Young-diagram inequalities for an SU(4) strip with four sites, one triangle and one hexagon per cell

For each n ∈ ℤ, the sites aₙ, bₙ, cₙ and dₙ have four states (colours), P swaps two sites, and

H = Σₙ [P(aₙ, bₙ) + P(bₙ, dₙ) + P(aₙ, dₙ) + P(bₙ, cₙ) + P(cₙ, aₙ₊₁) + P(dₙ, cₙ₊₁)].

Bound the ground-state energy per cell, e, in exact rationals.

Bounds are rounded outwards (lower ones down, upper ones up), but values after ≈ are rounded to the nearest. The gap and percentages come from the printed bounds.

Averaged over n, let x = ⟨P(aₙ, bₙ) + P(bₙ, dₙ)⟩/2, y = ⟨P(aₙ, dₙ)⟩, z = ⟨P(bₙ, cₙ)⟩ and u = ⟨P(cₙ, aₙ₊₁) + P(dₙ, cₙ₊₁)⟩/2, so that e = 2x + y + z + 2u. A block here is two groups of sites, with one coupling inside each and one between them. The sum P(A) of all swaps in a group equals Σ(column − row) over the boxes of its Young diagram, which has at most four rows and is written by row lengths. The swaps across are P(A; B) = P(A ∪ B) − P(A) − P(B), and α⊗β → γ gives the diagrams of A, B and A ∪ B. A block's lowest level, averaged over its images under the lattice's symmetries, is a linear inequality on the means, and a linear program combines these.

Single bonds give x ≥ −1, y ≥ −1, z ≥ −1 and u ≥ −1, so e ≥ −2 − 1 − 1 − 2 = −6. Such blocks of three, four, five or six gain nothing in x, y, z and u alone.

Bring in the uncoupled p = ⟨P(bₙ, cₙ₊₁) + P(cₙ, bₙ₊₁)⟩/2, which must cancel in the end:
- P(c₁, a₂, c₂, d₂; b₂) is least for [211]⊗[1] → [2111], at −5 + 2 = −3, so 2x + z + p ≥ −3.
- 2P(c₁, b₂; a₂) − P(c₁, b₂) is least for [11]⊗[1] → [111], at 2(−3 + 1) − (−1) = −3, tied with [2]⊗[1] → [21], so 2x + 2u − p ≥ −3.
- P(d₁, b₂, a₃, b₃; c₂) is least for [211]⊗[1] → [2111], at −5 + 2 = −3, so z + 2u + p ≥ −3.
Then e = (1/3)(2x + z + p) + (2/3)(2x + 2u − p) + y + (1/3)z + (1/3)(z + 2u + p) ≥ −1 − 2 − 1 − 1/3 − 1 = −16/3 ≈ −5.3333. An optimal point is x = −5/6, y = −1, z = −1, u = −5/6, p = −1/3.

Bring in the uncoupled q = ⟨P(aₙ, cₙ) + P(cₙ, dₙ)⟩/2, which must cancel in the end:
- 3P(a₁, c₁, d₁; b₁) − P(a₁, c₁, d₁) is least for [111]⊗[1] → [1111], at 3(−6 + 3) − (−3) = −6, tied with [21]⊗[1] → [211] and [3]⊗[1] → [31], so 6x − y + 3z − 2q ≥ −6.
- P(b₁, d₁, a₂, b₂; c₁, c₂) is least for [211]⊗[2] → [2211], at −5 + 2 − 1 = −4, tied with [22]⊗[11] → [2211], [22]⊗[2] → [222] and [31]⊗[11] → [3111], so z + u + p + q ≥ −2.
Then e = (1/7)(6x − y + 3z − 2q) + (4/7)(2x + 2u − p) + (8/7)y + (2/7)(z + 2u + p) + (2/7)(z + u + p + q) ≥ −6/7 − 12/7 − 8/7 − 6/7 − 4/7 = −36/7 ≈ −5.1429. An optimal point is x = −13/14, y = −1, z = −3/7, u = −13/14, p = −5/7, q = 1/14.

All two-group blocks of up to six among seven consecutive sites (ordered a₁, b₁, c₁, d₁, a₂, …), with 16 unknowns, give e ≥ −143/28 ≈ −5.1071 from 11 inequalities, a separate certificate that is not printed. The uncoupled p and q were picked with hindsight, by trying subsets of the means in this program's certificate.

From above, take products of antisymmetrized blocks. A swap is −1 inside one, and between blocks its mean is the chance of equal colours. Periods of 1, 2 and 3 cells were searched.
- Single sites, repeated every cell: give colour 1 to a₁, colour 2 to b₁, colour 3 to c₁ and colour 4 to d₁. Then x = 0, y = 0, z = 0 and u = 0, so e ≤ 0.
- Pairs, repeated every cell: antisymmetrize b₁d₁ in colours {1, 2} and c₁a₂ in colours {3, 4}. Then x = (0 − 1)/2 = −1/2, y = 0, z = 0 and u = (−1 + 0)/2 = −1/2, so e ≤ −2.
- Up to four sites, repeated every cell: antisymmetrize a₁b₁c₁d₁ in a singlet. Then x = −1, y = −1, z = −1 and u = 1/4, so e ≤ −7/2 = −3.5.

Numerically, weighted clusters of 8 sites certify e ≥ −5.030 (0.6 s for the best cluster tried), and a matrix-product state of bond dimension 32 certifies e ≤ −4.224 (11 s). The gap between the rational bounds −143/28 (from all two-group blocks) and −7/2 is 1.61, about 28% of the best upper bound's depth below the infinite-temperature energy of 1.5.

The matrix-product state has x = −0.915, y = −0.901, z = −0.744, u = −0.374, p = 0.066 and q = −0.431 (uncertified).